A pentagon in the magnetic field B = 1

The vertices are (0, 0), (3, 0), (5, 1), (6, 4) and (0, 5). Bound the lowest eigenvalue λ₁ of the continuum (−i∇ − A)², with curl A = B and hard walls.

Bounds, including that on |A|, are rounded outwards (lower ones down, upper ones up). Percentages come from the printed bounds.

The flux is 1×23.5/2π = 3.74 quanta. Take A = B(−0.6y + 1.5, 0.4x − 0.9).

corner | A/B | squared
(0, 0) | (1.5, −0.9) | 3.06
(3, 0) | (1.5, 0.3) | 2.34
(5, 1) | (0.9, 1.1) | 2.02
(6, 4) | (−0.9, 1.5) | 3.06
(0, 5) | (−1.5, −0.9) | 3.06

So |A| ≤ 1.75B, and by the triangle inequality no √λₙ moves faster than 1.75 per unit of B. If the bound so carried for level n exceeds Ritz value n − 1, Lehmann–Goerisch restores tight lower bounds below n. Each step thus spends at least one level. At B = 0, where Lehmann–Goerisch starts the chain from Liu's bound on a higher level, 0.85922 ≤ λ₁ ≤ 0.85924. Each row carries one bound to the next field, checks it against the Ritz value below it, and encloses λ₁ there.

at the old B | new B | carried bound | Ritz | λ₁
λ₂₉ ≥ 18.61 | 0.01 | (√18.61 − 0.0175)² ≥ 18.45 | λ₂₈ ≤ 17.90 | 0.8592 to 0.8593
λ₂₈ ≥ 17.59 | 0.02 | (√17.59 − 0.0175)² ≥ 17.44 | λ₂₇ ≤ 17.11 | 0.8593 to 0.8594
λ₂₄ ≥ 16.01 | 0.04 | (√16.01 − 0.035)² ≥ 15.73 | λ₂₃ ≤ 15.34 | 0.8598 to 0.8599
λ₂₃ ≥ 15.19 | 0.05 | (√15.19 − 0.0175)² ≥ 15.05 | λ₂₂ ≤ 14.55 | 0.8601 to 0.8602
λ₂₂ ≥ 14.39 | 0.07 | (√14.39 − 0.035)² ≥ 14.12 | λ₂₁ ≤ 13.84 | 0.8610 to 0.8611
λ₂₁ ≥ 13.70 | 0.08 | (√13.70 − 0.0175)² ≥ 13.57 | λ₂₀ ≤ 12.97 | 0.8615 to 0.8616
λ₂₀ ≥ 12.84 | 0.1 | (√12.84 − 0.035)² ≥ 12.59 | λ₁₉ ≤ 12.42 | 0.8628 to 0.8629
λ₁₈ ≥ 12.22 | 0.12 | (√12.22 − 0.035)² ≥ 11.97 | λ₁₇ ≤ 11.83 | 0.8645 to 0.8646
λ₁₇ ≥ 11.78 | 0.16 | (√11.78 − 0.07)² ≥ 11.30 | λ₁₆ ≤ 11.15 | 0.8685 to 0.8687
λ₁₆ ≥ 11.07 | 0.25 | (√11.07 − 0.1575)² ≥ 10.04 | λ₁₅ ≤ 9.982 | 0.8820 to 0.8821
λ₁₅ ≥ 9.881 | 0.27 | (√9.881 − 0.035)² ≥ 9.662 | λ₁₄ ≤ 9.571 | 0.8858 to 0.8859
λ₁₄ ≥ 9.495 | 0.3 | (√9.495 − 0.0525)² ≥ 9.174 | λ₁₃ ≤ 9.127 | 0.8920 to 0.8921
λ₁₃ ≥ 9.059 | 0.36 | (√9.059 − 0.105)² ≥ 8.437 | λ₁₂ ≤ 8.343 | 0.9063 to 0.9064
λ₁₂ ≥ 8.314 | 0.38 | (√8.314 − 0.035)² ≥ 8.113 | λ₁₁ ≤ 7.983 | 0.9116 to 0.9117
λ₁₁ ≥ 7.969 | 0.48 | (√7.969 − 0.175)² ≥ 7.011 | λ₁₀ ≤ 6.957 | 0.9424 to 0.9425
λ₉ ≥ 6.721 | 0.58 | (√6.721 − 0.175)² ≥ 5.844 | λ₈ ≤ 5.778 | 0.9799 to 0.9800
λ₈ ≥ 5.765 | 0.63 | (√5.765 − 0.0875)² ≥ 5.352 | λ₇ ≤ 5.269 | 1.001 to 1.002
λ₇ ≥ 5.264 | 0.7 | (√5.264 − 0.1225)² ≥ 4.716 | λ₆ ≤ 4.647 | 1.033 to 1.034
λ₆ ≥ 4.639 | 0.81 | (√4.639 − 0.1925)² ≥ 3.846 | λ₅ ≤ 3.780 | 1.089 to 1.090
λ₅ ≥ 3.776 | 0.86 | (√3.776 − 0.0875)² ≥ 3.443 | λ₄ ≤ 3.380 | 1.118 to 1.119
λ₄ ≥ 3.377 | 1 | (√3.377 − 0.245)² ≥ 2.536 | λ₃ ≤ 2.449 | 1.20354 to 1.20356

After 21 steps with 566 quintic functions (6.0 s), 1.20354 ≤ λ₁ ≤ 1.20356, a width of 0.0058% of the magnetic shift, which is about 1.20356 − 0.85922 = 0.34434. Also 1.689 ≤ λ₂ ≤ 1.690 and 2.447 ≤ λ₃ ≤ 2.449. The Landau bound λ₁ ≥ B reaches 83% of λ₁, and the diamagnetic bound, which is the field-free 0.85922, reaches 71%. Uncertified, the field-free state has the position covariance C ≈ [0.912, 0.025; 0.025, 0.647], so its shift B² det C/tr C ≈ 0.378 in the best linear gauge is 1.10 times the true one.